Quantum free energy of a crystal with the L1₂ structure at T = 1/10

An infinite crystal has lattice vectors (2, 0, 0), (0, 2, 0) and (0, 0, 2), with A of mass 1 at (0, 0, 0) and B of mass 2 at (0, 1, 1), (1, 0, 1), (1, 1, 0). Each pair along a unit vector n has energy ½κ(n·(u − u′))² in its displacements, with κ = 3 at distance √2 and κ = 2 at distance 2. With ħ and Boltzmann's constant 1, bound W, the excess of the quantum over the classical free energy per mode.

Bounds are rounded outwards (lower ones down, upper ones up), and the gaps between them come from the printed numbers.

W is the mean of g = T ln(sinh y/y), y = 5√x, over the eigenvalues x = ω² of D, the matrix of force constants with each row divided by the mass of its site. As a sum of T ln(1 + x/ν²) over Matsubara frequencies ν, g(x) has derivatives of alternating sign. Since (a − b)² ≤ 2a² + 2b² for each spring, x is at most twice the highest ω² of one atom with the rest clamped, so x ≤ 32.

Site A has twelve springs of 3 to mass 2 and six springs of 2 to mass 1, so its own block of D has eigenvalues 16, 16, 16 and it adds to tr D² 3×16² + 12×9/2 + 6×4 = 846.
Each of the three sites B has eight springs of 3 to mass 2, four springs of 3 to mass 1 and six springs of 2 to mass 2, so its own block of D has eigenvalues 8, 8, 8 and it adds to tr D² 3×8² + 8×9/4 + 4×9/2 + 6×1 = 234.

For k = 0, 1, …, the moments mₖ = ⟨xᵏ⟩ begin 1, 10, 129, 31741/16, 136477/4, 5022525/8. The means of (32 − x)xᵏ begin 22, 191, 34307/16, 117451/4, 3712003/8.

A Gauss, Radau or Lobatto rule replaces the spectrum by a few weighted nodes with the same moments up to order K, fixing none, one or both ends of x's range as nodes. The others are the roots of a polynomial that is orthogonal under the weight which vanishes at those ends. The rule integrates a Hermite interpolant of g, whose remainder has one sign, so rules with a node at 0 give lower bounds and the others upper bounds.
K = 1: Lobatto gives (11/16) g(0) + (5/16) g(32), so W ≥ 0.757.
   Gauss gives g(10), so W ≤ 1.236.
K = 2: Radau gives (29/129) g(0) + (100/129) g(129/10), so W ≥ 1.114.
   Radau gives (484/513) g(191/22) + (29/513) g(32) ≈ 1.071 + 0.137, so W ≤ 1.208.
K = 3: Lobatto gives 0.1558 g(0) + 0.81900 g(11.226) + 0.02518 g(32) ≈ 0 + 1.084 + 0.061, so W ≥ 1.145.
   Gauss, from the roots of 464x² − 11101x + 51154, gives 0.6712 g(6.231) + 0.3288 g(17.69) ≈ 0.622 + 0.569, so W ≤ 1.191.
K = 4: Radau, from the roots of 818464x² − 21831856x + 119263031, gives 0.05472 g(0) + 0.7025 g(7.666) + 0.24277 g(19.008) ≈ 0 + 0.7392 + 0.4376, so W ≥ 1.176.
   Radau, from the roots of x² − 22.1156x + 94.5406, gives 0.6091 g(5.791) + 0.38513 g(16.324) + 0.005804 g(32) ≈ 0.539 + 0.636 + 0.014, so W ≤ 1.189.

Gaps are relative to the last row's midpoint, W ≈ 1.19, and some odd K are skipped.
K | W ≥ | W ≤ | gap/W
5 | 1.1794 | 1.1866 | 0.61%
6 | 1.1830 | 1.1862 | 0.27%
7 | 1.1835 | 1.1857 | 0.18%
8 | 1.18456 | 1.18556 | 0.084%
10 | 1.18499 | 1.18538 | 0.033%
12 | 1.18514 | 1.18531 | 0.014%
These rules and 12 exact moments took 2 s. The Wigner–Kirkwood series begins with about 4.1667 − 44.792 + 1093.4 − 35259 ≈ −34206, with growing terms. At K = 8, knowing only x ≤ 64 gives W ≤ 1.18561, and having no ceiling W ≤ 1.18565, which multiply the gap by 1.1 and 1.1.

Doubling the mass of every A changes the moments to 1, 8, 75, 3131/4, 141199/16, …, and K = 12 then gives 1.05051 ≤ W′ ≤ 1.05059. The reduced isotopic partition-function ratio r per A has ln r = 12(W − W′)/T, so 16.146 ≤ ln r ≤ 16.176, where Bigeleisen and Mayer's first-order formula gives 100.